A sum of squares for the transverse-field Ising model on a Möbius ladder of four rungs

Each site has a spin ½ with Pauli matrices X, Y, Z, and a string is a product of these. Enclose the lowest eigenvalue E₀ of
  (a) H = 2Z₁Z₂ + Z₁Z₅ + 2Z₁Z₈ + 2Z₂Z₃ + Z₂Z₆ + 2Z₃Z₄ + Z₃Z₇ + 2Z₄Z₅ + Z₄Z₈ + 2Z₅Z₆ + 2Z₆Z₇ + 2Z₇Z₈ − 2X₁ − 2X₂ − 2X₃ − 2X₄ − 2X₅ − 2X₆ − 2X₇ − 2X₈
  (b) H = 3Z₁Z₂ + 2Z₁Z₅ + 3Z₁Z₈ + 3Z₂Z₃ + 2Z₂Z₆ + 3Z₃Z₄ + 2Z₃Z₇ + 3Z₄Z₅ + 2Z₄Z₈ + 3Z₅Z₆ + 3Z₆Z₇ + 3Z₇Z₈ − 2X₁ − 2X₂ − 2X₃ − 2X₄ − 2X₅ − 2X₆ − 2X₇ − 2X₈

Bounds are rounded outwards (lower ones down, upper ones up). Unless stated otherwise, percentages come from the rounded numbers as printed.

(a) Giving each term its own lowest eigenvalue, E₀ ≥ −36. The aim is to write the energy as a constant plus squares A†A, whose means cannot be negative. H is unchanged by the site permutations (1 2 3 4 5 6 7 8) and (1 3)(4 8)(5 7). Average the ground state over the group that these generate, and write ≃ between operators that then have equal means. Then H ≃ 16Z₁Z₂ + 4Z₁Z₅ − 16X₁. In A†A, two strings with real coefficients leave a cross term only if they commute, and a relative factor i reverses that. Take
  A₁ = 8 + 3Z₂Z₃ + 2Z₃Z₄ + 2Z₃Z₇ − 5X₃ − Z₁Z₃ + Z₂Z₄ − Z₃Z₈
    A₁² = 109 + 52Z₂Z₃ + 38Z₃Z₄ + 32Z₃Z₇ − 80X₃ − 16Z₁Z₃ + 28Z₂Z₄ − 16Z₃Z₈ + 12Z₂Z₇ − 6Z₁Z₂ − 6Z₂Z₈ + 8Z₄Z₇ − 4Z₁Z₄ − 4Z₄Z₈ − 4Z₁Z₇ + 4Z₂Z₃Z₄Z₇ − 4Z₇Z₈ − 10Z₂X₃Z₄ − 2Z₁Z₂Z₃Z₄ + 2Z₁Z₈ − 2Z₂Z₃Z₄Z₈ ≃ 109 + 82Z₁Z₂ + 28Z₁Z₅ − 80X₁ + 2Z₁Z₃ + 4Z₁Z₂Z₃Z₆ − 10Z₁X₂Z₃ − 2Z₁Z₂Z₃Z₄ − 2Z₁Z₂Z₃Z₅
  A₂ = 10Z₅Z₆ + 5X₅ − 12iY₅Z₆ − Z₁Z₄ + Z₁Z₆ + 5Z₄Z₆
    A₂†A₂ = 296 − 240X₅ − 20Z₁Z₄Z₅Z₆ + 20Z₁Z₅ + 100Z₄Z₅ + 120Z₅Z₆ − 10Z₁Z₄X₅ + 10Z₁X₅Z₆ + 50Z₄X₅Z₆ − 2Z₄Z₆ − 10Z₁Z₆ + 10Z₁Z₄ ≃ 296 − 240X₁ − 20Z₁Z₂Z₃Z₆ + 20Z₁Z₅ + 220Z₁Z₂ + 50Z₁X₂Z₃ − 2Z₁Z₃
Let W = 5A₁² + A₂†A₂, and compare it with the energy term by term:
operator | coefficient in W | in 40H
Z₁Z₂ | 5·82 + 220 = 630 | 640
Z₁Z₅ | 5·28 + 20 = 160 | 160
X₁ | 5·(−80) − 240 = −640 | −640
Z₁Z₃ | 5·2 − 2 = 8 | 0
Z₁Z₂Z₃Z₆ | 5·4 − 20 = 0 | 0
Z₁X₂Z₃ | 5·(−10) + 50 = 0 | 0
Z₁Z₂Z₃Z₄ | 5·(−2) = −10 | 0
Z₁Z₂Z₃Z₅ | 5·(−2) = −10 | 0
1 | 5·109 + 296 = 841 | 0
So 40H ≃ W − 841 + 10Z₁Z₂ − 8Z₁Z₃ + 10Z₁Z₂Z₃Z₄ + 10Z₁Z₂Z₃Z₅. As ⟨W⟩ ≥ 0 and no string's mean exceeds 1 in size, E₀ ≥ (−841 − 10 − 8 − 10 − 10)/40 = −21.975.

For an upper bound, take these blocks side by side (unnormalized, with Z = 1 on ↑):
  2|↑↑↑⟩ + |↑↑↓⟩ + 5|↑↓↑⟩ + 3|↑↓↓⟩ + 5|↓↑↑⟩ + |↓↑↓⟩ + 6|↓↓↑⟩ + 2|↓↓↓⟩ on sites 1, 2 and 8, with ⟨X₁⟩ = 94/105, ⟨Z₁⟩ = −9/35, ⟨X₂⟩ = 6/7, ⟨Z₂⟩ = −43/105, ⟨X₈⟩ = 68/105, ⟨Z₈⟩ = 5/7, ⟨Z₁Z₂⟩ = −1/7, ⟨Z₁Z₈⟩ = −37/105
  2|↑↑⟩ + 7|↑↓⟩ + |↓↑⟩ + 2|↓↓⟩ on sites 3 and 4, with ⟨X₃⟩ = ⟨X₄⟩ = 16/29, ⟨Z₃⟩ = 24/29, ⟨Z₄⟩ = −24/29, ⟨Z₃Z₄⟩ = −21/29
  2|↑↑↑⟩ + 6|↑↑↓⟩ + 3|↑↓↑⟩ + 5|↑↓↓⟩ + |↓↑↑⟩ + 5|↓↑↓⟩ + |↓↓↑⟩ + 2|↓↓↓⟩ on sites 5, 6 and 7, with ⟨X₅⟩ = 6/7, ⟨Z₅⟩ = 43/105, ⟨X₆⟩ = 94/105, ⟨Z₆⟩ = 9/35, ⟨X₇⟩ = 68/105, ⟨Z₇⟩ = −5/7, ⟨Z₅Z₆⟩ = −1/7, ⟨Z₆Z₇⟩ = −37/105
A term's mean is the product of its parts' means in the blocks. This gives ⟨H⟩ = 2·(−1/7) + (−9/35)·(43/105) + 2·(−37/105) + 2·(−43/105)·(24/29) + (−43/105)·(9/35) + 2·(−21/29) + (24/29)·(−5/7) + 2·(−24/29)·(43/105) + (−24/29)·(5/7) + 2·(−1/7) + 2·(−37/105) + 2·(−5/7)·(5/7) − 2·(94/105) − 2·(6/7) − 2·(16/29) − 2·(16/29) − 2·(6/7) − 2·(94/105) − 2·(68/105) − 2·(68/105) ≤ −19.0050.

Hence −21.975 ≤ E₀ ≤ −19.0050, a gap of 16% of the trial energy's depth below the spectrum's mean (at 0). Numerically (uncertified) E₀ ≈ −20.3278, so the lower bound has 55% of the slack. Of the unrounded lower bound's slack in the ground state, in shares rounded to add up, the squares in turn hold 32%, 15%, and the leftover terms 53%.

(b) Term by term, E₀ ≥ −48. Average as before. Then H ≃ 24Z₁Z₂ + 8Z₁Z₅ − 16X₁. Take
  A₁ = 8 + Z₁Z₈ + Z₂Z₃ + Z₂Z₆ + 4Z₃Z₄ + 8Z₄Z₅ − 4iY₄Z₅ + 3Z₃Z₅ − Z₃Z₈
    A₁†A₁ = 173 + 16Z₁Z₈ + 16Z₂Z₃ + 16Z₂Z₆ + 112Z₃Z₄ + 152Z₄Z₅ + 112Z₃Z₅ − 16Z₃Z₈ + 2Z₁Z₂Z₃Z₈ + 2Z₁Z₂Z₆Z₈ + 8Z₁Z₃Z₄Z₈ + 16Z₁Z₄Z₅Z₈ + 6Z₁Z₃Z₅Z₈ − 2Z₁Z₃ + 2Z₃Z₆ + 8Z₂Z₄ + 16Z₂Z₃Z₄Z₅ + 6Z₂Z₅ − 2Z₂Z₈ + 8Z₂Z₃Z₄Z₆ + 16Z₂Z₄Z₅Z₆ + 6Z₂Z₃Z₅Z₆ − 2Z₂Z₃Z₆Z₈ − 32Z₃X₄Z₅ − 8Z₄Z₈ − 64X₄ − 16Z₃Z₄Z₅Z₈ − 6Z₅Z₈ ≃ 173 + 296Z₁Z₂ + 8Z₁Z₅ + 116Z₁Z₃ − 14Z₁Z₄ + 18Z₁Z₂Z₃Z₄ + 26Z₁Z₂Z₃Z₅ + 14Z₁Z₂Z₄Z₅ + 16Z₁Z₂Z₅Z₆ + 4Z₁Z₂Z₄Z₆ − 32Z₁X₂Z₃ − 64X₁ − 16Z₁Z₂Z₃Z₆
  A₂ = 10 + 4Z₂Z₃ + 4Z₃Z₇ − Z₄Z₅ − 8X₃ + 4iY₃Z₄ + Z₂Z₄ − 2Z₃Z₅ − 2Z₃Z₆ + 2Z₂Z₇ − Z₂Z₈
    A₂†A₂ = 227 + 96Z₂Z₃ + 96Z₃Z₇ − 20Z₄Z₅ − 160X₃ + 20Z₂Z₄ − 40Z₃Z₅ − 40Z₃Z₆ + 72Z₂Z₇ − 20Z₂Z₈ − 12Z₂Z₃Z₄Z₅ + 16Z₂X₃Z₄ + 76Z₃Z₄ − 18Z₂Z₅ − 16Z₂Z₆ − 8Z₃Z₈ − 8Z₃Z₄Z₅Z₇ + 32X₃Z₄Z₇ + 8Z₂Z₃Z₄Z₇ − 16Z₅Z₇ − 16Z₆Z₇ − 8Z₂Z₃Z₇Z₈ + 4Z₃Z₄Z₅Z₆ − 4Z₂Z₄Z₅Z₇ + 2Z₂Z₄Z₅Z₈ − 32Z₂X₃Z₇ + 16Z₂X₃Z₈ − 16X₃Z₄Z₆ − 4Z₂Z₃Z₄Z₆ + 4Z₄Z₇ − 2Z₄Z₈ + 8Z₅Z₆ − 8Z₂Z₃Z₅Z₇ + 4Z₂Z₃Z₅Z₈ − 8Z₂Z₃Z₆Z₇ + 4Z₂Z₃Z₆Z₈ − 4Z₇Z₈ ≃ 227 + 140Z₁Z₂ + 78Z₁Z₅ − 160X₁ − 56Z₁Z₃ + 10Z₁Z₄ − 8Z₁Z₂Z₃Z₄ + 16Z₁X₂Z₃ − 12Z₁Z₂Z₃Z₅ + 8Z₁Z₂Z₃Z₆ − 8Z₁Z₂Z₄Z₅ − 2Z₁Z₂Z₄Z₆ − 8Z₁Z₂Z₅Z₆
Let W = A₁†A₁ + 2A₂†A₂:
operator | in W | in 24H
Z₁Z₂ | 296 + 2·140 = 576 | 576
Z₁Z₅ | 8 + 2·78 = 164 | 192
X₁ | −64 + 2·(−160) = −384 | −384
Z₁Z₃ | 116 + 2·(−56) = 4 | 0
Z₁Z₄ | −14 + 2·10 = 6 | 0
Z₁Z₂Z₃Z₄ | 18 + 2·(−8) = 2 | 0
Z₁Z₂Z₃Z₅ | 26 + 2·(−12) = 2 | 0
Z₁Z₂Z₄Z₅ | 14 + 2·(−8) = −2 | 0
Z₁Z₂Z₅Z₆ | 16 + 2·(−8) = 0 | 0
Z₁Z₂Z₄Z₆ | 4 + 2·(−2) = 0 | 0
Z₁X₂Z₃ | −32 + 2·16 = 0 | 0
Z₁Z₂Z₃Z₆ | −16 + 2·8 = 0 | 0
1 | 173 + 2·227 = 627 | 0
So 24H ≃ W − 627 + 28Z₁Z₅ − 4Z₁Z₃ − 6Z₁Z₄ − 2Z₁Z₂Z₃Z₄ − 2Z₁Z₂Z₃Z₅ + 2Z₁Z₂Z₄Z₅. Thus E₀ ≥ (−627 − 28 − 4 − 6 − 2 − 2 − 2)/24 = −671/24 ≥ −27.9584.

For an upper bound, take these blocks side by side:
  |↑↑⟩ + 7|↑↓⟩ + |↓↓⟩ on sites 1 and 2, with ⟨X₁⟩ = ⟨X₂⟩ = 14/51, ⟨Z₁⟩ = 49/51, ⟨Z₂⟩ = −49/51, ⟨Z₁Z₂⟩ = −47/51
  6|↑↑⟩ + 3|↑↓⟩ + 3|↓↑⟩ + |↓↓⟩ on sites 3 and 4, with ⟨X₃⟩ = ⟨X₄⟩ = 42/55, ⟨Z₃⟩ = ⟨Z₄⟩ = 7/11, ⟨Z₃Z₄⟩ = 19/55
  |↑⟩ + 6|↓⟩ on site 5, with ⟨X₅⟩ = 12/37, ⟨Z₅⟩ = −35/37
  3|↑↑⟩ + 7|↑↓⟩ + |↓↑⟩ + |↓↓⟩ on sites 6 and 7, with ⟨X₆⟩ = 1/3, ⟨Z₆⟩ = 14/15, ⟨X₇⟩ = 11/15, ⟨Z₇⟩ = ⟨Z₆Z₇⟩ = −2/3
  |↑⟩ + 3|↓⟩ on site 8, with ⟨X₈⟩ = 3/5, ⟨Z₈⟩ = −4/5
This gives ⟨H⟩ = 3·(−47/51) + 2·(49/51)·(−35/37) + 3·(49/51)·(−4/5) + 3·(−49/51)·(7/11) + 2·(−49/51)·(14/15) + 3·(19/55) + 2·(7/11)·(−2/3) + 3·(7/11)·(−35/37) + 2·(7/11)·(−4/5) + 3·(−35/37)·(14/15) + 3·(−2/3) + 3·(−2/3)·(−4/5) − 2·(14/51) − 2·(14/51) − 2·(42/55) − 2·(42/55) − 2·(12/37) − 2·(1/3) − 2·(11/15) − 2·(3/5) ≤ −24.3353.

Hence −27.9584 ≤ E₀ ≤ −24.3353, a gap of 15% of the trial energy's depth below the spectrum's mean (at 0). Numerically E₀ ≈ −25.9628, so the lower bound has 55% of the slack. The squares hold 30%, 23%, and the leftover terms 47%.